Weighted Anderson clusters for the spin-(3/2, 1) Heisenberg chain with biquadratic exchange

Each cell n ∈ ℤ has spins aₙ and bₙ of lengths 3/2 and 1 (ħ = 1), and

H = Σₙ [aₙ·bₙ + bₙ·aₙ₊₁ − 0.5 [(aₙ·bₙ)² + (bₙ·aₙ₊₁)²]].

Bound the ground-state energy per cell, e, by sharing each coupling among its copies in a finite cluster, equally and then optimally.

Gaps come from the printed, rounded bounds.

If the translates of K add up to H, then e is at least K's lowest level. All bounds are verified and rounded outwards. On the consecutive sites a₁, b₁, a₂, equal shares give

K = a₁·b₁ + b₁·a₂ − (1/2) [(a₁·b₁)² + (b₁·a₂)²].

For total spin 2, with a₁ + b₁ of length ½, 3/2 or 5/2, the matrix is [[−15/2, 27√10/40, −3√35/20], [27√10/40, −18/5, 21√14/40], [−3√35/20, 21√14/40, −12/5]]. The sectors of K begin at −3 for total spin 0 (1 multiplet), −6.828 for 1 (3), −(39 + 3√113)/8 ≈ −8.8613 for 2 (3), −2.25 for 3 (2) and 0.75 for 4 (1). So e ≥ −8.862.

On the consecutive sites a₁, b₁, a₂, b₂ (written a₁…b₂), equal shares give

K = (1/2) (a₁·b₁ + a₂·b₂) + b₁·a₂ − (1/4) [(a₁·b₁)² + (a₂·b₂)²] − (1/2) (b₁·a₂)².

The lowest sectors of K begin at −6.828 for total spin 0 (3 multiplets), −9.0965 for 1 (7), −8.171 for 2 (8) and −6.940 for 3 (6). So e ≥ −9.097.

The lowest multiplet has ⟨a₁·b₁⟩ = −1.67 and ⟨a₂·b₂⟩ = −2.20; ⟨(a₁·b₁)²⟩ = 4.30 and ⟨(a₂·b₂)²⟩ = 5.24. To first order, moving part of a positive coupling to a copy with a higher mean, or of a negative coupling to a copy with a lower mean, raises the level. Optimizing and rounding gives

K = 1.12 a₁·b₁ − 0.12 a₂·b₂ + b₁·a₂ − 0.34 (a₁·b₁)² − 0.16 (a₂·b₂)² − 0.5 (b₁·a₂)².

The lowest sectors of K begin at −6.828 for total spin 0, −8.842 for 1, −8.524 for 2 and −8.820 for 3. So e ≥ −8.842. This cluster's −8.841 in the table below uses the shares before rounding.

Matrix-product states of bond dimension χ give e ≤ −8.073 (χ = 2), −8.461 (χ = 4), −8.507 (χ = 8) and −8.508 (χ = 16 to 48). For 8 of the 12 clusters tried, picked by their results, the table has the lower bound with equal shares, that level's total spin, and the bound with optimized shares. A gap is the distance to −8.508 as a fraction of that bound's depth below the infinite-temperature energy of −2.5.

cluster | spins | states | equal shares | total spin | gap | optimized | gap | time
a₁b₁a₂ | 3 | 48 | −8.862 | 2 | 5.9% | −8.862 | 5.9% | 0.01 s
a₁…b₂ | 4 | 144 | −9.097 | 1 | 9.8% | −8.841 | 5.5% | 0.04 s
a₁…a₃ | 5 | 576 | −8.715 | 5/2 | 3.4% | −8.663 | 2.6% | 0.08 s
a₁…b₃ | 6 | 1728 | −8.888 | 3/2 | 6.3% | −8.652 | 2.4% | 0.2 s
b₁…b₄ | 7 | 5184 | −9.123 | ½ | 10% | −8.648 | 2.3% | 0.5 s
a₁…a₄ | 7 | 6912 | −8.650 | 3 | 2.4% | −8.595 | 1.4% | 1 s
a₁…b₄ | 8 | 20736 | −8.795 | 2 | 4.8% | −8.588 | 1.3% | 4 s
b₁…a₅ | 8 | 20736 | −8.795 | 2 | 4.8% | −8.588 | 1.3% | 4 s

So −8.588 ≤ e ≤ −8.508. The lower bound comes from the row a₁…b₄, by a separate certificate that is not printed. The cluster b₁…b₄, which cuts a₁·b₁, (a₁·b₁)² on the left and b₄·a₅, (b₄·a₅)² on the right, leaves an optimized gap of 0.140, which is 1.6 times the 0.087 of a₁…a₄, which cuts b₀·a₁, (b₀·a₁)² on the left and a₄·b₄, (a₄·b₄)² on the right. On a₁…b₃ optimizing gains 0.236. With the rest kept equal, reweighting aₙ·bₙ and bₙ·aₙ₊₁ alone recovers 91% of the unrounded gain; (aₙ·bₙ)² and (bₙ·aₙ₊₁)² alone, 77% (separate gains need not add up).

On b₁…a₅, the rounded shares below, listed from left to right, prove e ≥ −8.590. This cluster's −8.588 in the table above uses the shares before rounding. At the optimum, some state of the lowest level gives all copies of a term one mean. The means are uncertified.

term | copies' means at equal shares | new shares | common mean at the optimum | trial state
aₙ·bₙ | −2.00, −2.14, −2.02 | 0.44, 0.47, 0.09 | −1.918 | −1.889
bₙ·aₙ₊₁ | −2.32, −1.74, −1.55, −1.83 | −0.03, 0.14, 0.53, 0.36 | −1.899 | −1.889
(aₙ·bₙ)² | 4.86, 5.28, 5.07 | −0.03, −0.23, −0.24 | 4.791 | 4.731
(bₙ·aₙ₊₁)² | 5.63, 4.32, 4.14, 4.69 | −0.04, −0.25, −0.2, −0.01 | 4.751 | 4.731

Periodic rings have the uncertified energies per cell −8.8118 for 2 cells (below [−8.588, −8.508]), −8.5890 for 3 (below) and −8.5369 for 4 (inside).

With coupling J on (aₙ·bₙ)² and (bₙ·aₙ₊₁)², the cluster a₁…b₂ has these rounded best shares. The upper bounds use χ ≤ 16.

J | equal-share bound | shares of aₙ·bₙ | (aₙ·bₙ)² | e ≥ | e ≤
−0.25 | −6.596 | 1, 0 | −0.25, 0 | −6.400 | −6.158
−0.75 | −11.614 | 1.2, −0.2 | −0.5, −0.25 | −11.315 | −10.883
−1 | −14.139 | 1.3, −0.3 | −0.6, −0.4 | −13.802 | −13.273
−1.5 | −19.206 | 1.5, −0.5 | −0.75, −0.75 | −18.818 | −18.074